Two strictly correlated electrons in a nanocrystal of 8 cubes

In continuous space, the density ρ is constant on unit cubes, listed with their lowest corners: A (1,1,0) 0.1, B (1,1,1) 0.65, C (0,1,2) 0.15, D (1,1,2) 0.15, E (2,1,2) 0.05, F (0,0,3) 0.1, G (0,1,3) 0.65, H (1,1,3) 0.15. Pairs at distance d repel with w = 1/d. V is the least mean repulsion of any plan, a joint distribution of the 2 positions with density ρ.

Bounds on V are rounded outwards (lower ones down, upper ones up). Gaps come from the printed numbers.

With ∫rρ = (2.15, 2.9, 5.05) and ∫r²ρ = 22.40, the mean d² of a pair is at most about 2(22.40 − 38.54/2) = 6.26, which would need a fixed centre of mass. As w is falling and convex in d², V ≥ 0.399.

A plan on cell centres becomes a continuous one, with the same distances, when all particles slide together across their cells. This one gives V ≤ 0.486:
probability | cells | d² | repulsion, rounded
0.05 | AD | 4 | 0.500
0.05 | AH | 9 | 0.333
0.65 | BG | 5 | 0.447
0.05 | CE | 4 | 0.500
0.1 | CH | 2 | 0.707
0.1 | DF | 3 | 0.577

For a lower bound, take any plan and round each coordinate up or down at random, independently and without bias, to a mesh of spacing h. That adds a variance of h²/6 on average, so if w″ ≤ κ the repulsion rises by at most κh²/6 for each pair and axis, or κh²/2 in all. Lowering 1/d to (3c² − d²)/(2c³) for d < c makes κ = 2/c³. Whatever the plan, each cell's weight goes equally to its corners, giving node occupations m. So for any potential u on the nodes, the rounded plan costs at least the mesh bound, Σmu + min(repulsion − Σu), minimized over all their configurations. For h = 1 and c = 2.5, with an optimal u rounded:
y = 1, z = 0, x = 1, 2: m = 0.0125, 0.0125; u = 0.032, 0.015
y = 2, z = 0, x = 1, 2: m = 0.0125, 0.0125; u = 0.015, 0
y = 1, z = 1, x = 1, 2: m = 0.09375, 0.09375; u = 0.138, 0.124
y = 2, z = 1, x = 1, 2: m = 0.09375, 0.09375; u = 0.124, 0.106
y = 1, z = 2, x = 0, 1, 2, 3: m = 0.01875, 0.11875, 0.10625, 0.00625; u = 0.177, 0.252, 0.198, 0.089
y = 2, z = 2, x = 0, 1, 2, 3: m = 0.01875, 0.11875, 0.10625, 0.00625; u = 0.16, 0.234, 0.181, 0.075
y = 0, z = 3, x = 0, 1: m = 0.0125, 0.0125; u = 0.122, 0.188
y = 1, z = 3, x = 0, 1, 2, 3: m = 0.1125, 0.15, 0.04375, 0.00625; u = 0.209, 0.284, 0.23, 0.106
y = 2, z = 3, x = 0, 1, 2, 3: m = 0.1, 0.1375, 0.04375, 0.00625; u = 0.192, 0.266, 0.213, 0.089
y = 0, z = 4, x = 0, 1: m = 0.0125, 0.0125; u = 0.081, 0.101
y = 1, z = 4, x = 0, 1, 2: m = 0.09375, 0.1125, 0.01875; u = 0.134, 0.175, 0.156
y = 2, z = 4, x = 0, 1, 2: m = 0.08125, 0.1, 0.01875; u = 0.117, 0.16, 0.138
Rounded down, Σmu is 0.3641 and the minimum is 0.0172, with particles at (2, 1, 0) and (1, 1, 3).

Finer meshes, with upper bounds from sliding plans across cells of side h (the best of which stands for V in gap/V), give
h | nodes | c | mesh bound | κh²/2, rounded up | V ≥ | V ≤ | gap/V | time
1 | 34 | 2.5 | 0.381 | 0.064 | 0.317 | 0.486 | 39% | 0.01 s
1/2 | 147 | 2.3 | 0.412 | 0.021 | 0.391 | 0.443 | 12% | 0.03 s
1/3 | 388 | 2.2 | 0.4203 | 0.0105 | 0.4098 | 0.4360 | 6.0% | 0.2 s
1/4 | 805 | 2.2 | 0.4222 | 0.0059 | 0.4163 | 0.4332 | 3.9% | 0.6 s

Averages over the finest plan (uncertified):
one electron in | its partner's position | distance
A, around (1.5, 1.5, 0.5) | (1.1, 1.5, 3.0) | 2.6
B, around (1.5, 1.5, 1.5) | (0.6, 1.4, 3.5) | 2.4
C, around (0.5, 1.5, 2.5) | (1.9, 1.4, 2.7) | 2.2
D, around (1.5, 1.5, 2.5) | (0.4, 1.2, 2.9) | 2.2
E, around (2.5, 1.5, 2.5) | (0.3, 1.5, 2.8) | 2.3
F, around (0.5, 0.5, 3.5) | (1.4, 1.8, 2.2) | 2.2
G, around (0.5, 1.5, 3.5) | (1.6, 1.5, 1.6) | 2.3
H, around (1.5, 1.5, 3.5) | (0.9, 1.5, 1.6) | 2.2